Ising star of six spins with a uniform cavity mode

With Pauli matrices X, Y, Z, and no cut-off on the quanta, whose energy is the unit,
H = h + a†a + gV(a + a†), g = 0.2,
h = X₁ + X₂ + X₃ + X₄ + X₅ + X₆ − 0.25(Z₁Z₂ + Z₁Z₃ + Z₁Z₄ + Z₁Z₅ + Z₁Z₆),
V = Z₁ + Z₂ + Z₃ + Z₄ + Z₅ + Z₆.
Enclose the lowest energy E.

Bounds are rounded outwards (lower ones down, upper ones up). Gaps come from the printed numbers.

h has the lowest level −6.079. With |A|² = A†A, dropping |a + gV|² leaves h − 0.04V² ≥ −6.440, where
V² = 6 + 2(Z₁Z₂ + Z₁Z₃ + Z₁Z₄ + Z₁Z₅ + Z₁Z₆ + Z₂Z₃ + Z₂Z₄ + Z₂Z₅ + Z₂Z₆ + Z₃Z₄ + Z₃Z₅ + Z₃Z₆ + Z₄Z₅ + Z₄Z₆ + Z₅Z₆).
The bound ignores the commutators
C = [h, V] = −2i(Y₁ + Y₂ + Y₃ + Y₄ + Y₅ + Y₆),
D = [V, C] = −4(X₁ + X₂ + X₃ + X₄ + X₅ + X₆),
C†C = 24 + 8(Y₁Y₂ + Y₁Y₃ + Y₁Y₄ + Y₁Y₅ + Y₁Y₆ + Y₂Y₃ + Y₂Y₄ + Y₂Y₅ + Y₂Y₆ + Y₃Y₄ + Y₃Y₅ + Y₃Y₆ + Y₄Y₅ + Y₄Y₆ + Y₅Y₆).

Eigenstates have ⟨[H, Va]⟩ = ⟨(C − V)a − gV²⟩ = 0. Adding cg times this and its adjoint turns the square into |a + g(1 − c)V − gcC|², and leaves h − g²[(1 + c²)V² − c(1 − c)D + c²C†C]. Its lowest level, a lower bound on E for any c, is at least −6.344 at c = 0.15, −6.331 at 0.2, −6.327 at 0.25, −6.332 at 0.3 and −6.371 at 0.4 (near the best of eleven values tried, 20 ms in all). For c = 0.25 the operator is
h − 0.0425V² + 0.0075D − 0.0025C†C = −0.315 + 0.97(X₁ + X₂ + X₃ + X₄ + X₅ + X₆) − 0.02(Y₁Y₂ + Y₁Y₃ + Y₁Y₄ + Y₁Y₅ + Y₁Y₆ + Y₂Y₃ + Y₂Y₄ + Y₂Y₅ + Y₂Y₆ + Y₃Y₄ + Y₃Y₅ + Y₃Y₆ + Y₄Y₅ + Y₄Y₆ + Y₅Y₆) − 0.335(Z₁Z₂ + Z₁Z₃ + Z₁Z₄ + Z₁Z₅ + Z₁Z₆) − 0.085(Z₂Z₃ + Z₂Z₄ + Z₂Z₅ + Z₂Z₆ + Z₃Z₄ + Z₃Z₅ + Z₃Z₆ + Z₄Z₅ + Z₄Z₆ + Z₅Z₆).

The adiabatic bound works with the coordinate q = (a + a†)/2 instead. The zero-point energy of an oscillator of frequency κ gives a†a ≥ (1 − κ²)q² − (1 − κ)/2, and what is left can be minimized at each q. The lowest level of h + 0.4qV is concave in q, so it lies above its chords, and its slope is at most 2.4 in size. At q = 0, ±0.2, …, ±1.4 it is at least −6.08, −6.112, −6.208, −6.358, −6.554, −6.788, −7.053, −7.343. With κ = 0.55 the worst piece is −5.77 − 0.98q + 0.6975q² − 0.225, at q ≈ 0.703, so E ≥ −6.340. A finer and wider grid gives −6.335 at κ = 0.55, and a coherent state at q = 0 gives E ≤ −6.079.

Ritz gives −6.202 with 1 quantum, −6.2286 with 2 and −6.23566 with 4. From below, E ≥ x if every 64×64 pivot Fₙ = h + n − x − (n + 1)g²VFₙ₊₁⁻¹V is positive, where a completed square shows Fₙ ≥ n/2 for large n. With that and Ritz at 18 quanta, E is in [−6.2358792, −6.2358791] (0.1 s). Relative to the shift from h's level (≈ 0.157) the gaps are 130% (square), 58% (commutator) and 63% (adiabatic).

uncertified means | h | V² | D | C†C
lowest level at c = 0 | −6.02 | 10.51 | 22.96 | 13.17
at c = 0.25 | −6.01 | 10.65 | 22.90 | 13.02
Ritz state, with ⟨a†a⟩ ≈ 0.12 | −5.94 | 9.85 | 22.76 | 18.40

As g varies, with the lower bounds on the left:
g | square | commutator (c) | adiabatic (κ) | E | coherent state
0.05 | −6.099 | −6.092 (0.25) | −6.095 (0.97) | [−6.087, −6.086] | −6.079
0.1 | −6.160 | −6.132 (0.25) | −6.137 (0.9) | [−6.112, −6.111] | −6.079
0.15 | −6.269 | −6.205 (0.25) | −6.208 (0.75) | [−6.158, −6.157] | −6.079
0.2 | −6.440 | −6.327 (0.25) | −6.335 (0.55) | [−6.236, −6.235] | −6.079
0.3 | −7.105 | −6.914 (0.2) | −7.018 (0.15) | [−6.689, −6.688] | −6.551
0.4 | −8.637 | −8.510 (0.1) | −8.804 (0.05) | [−8.355, −8.354] | −8.314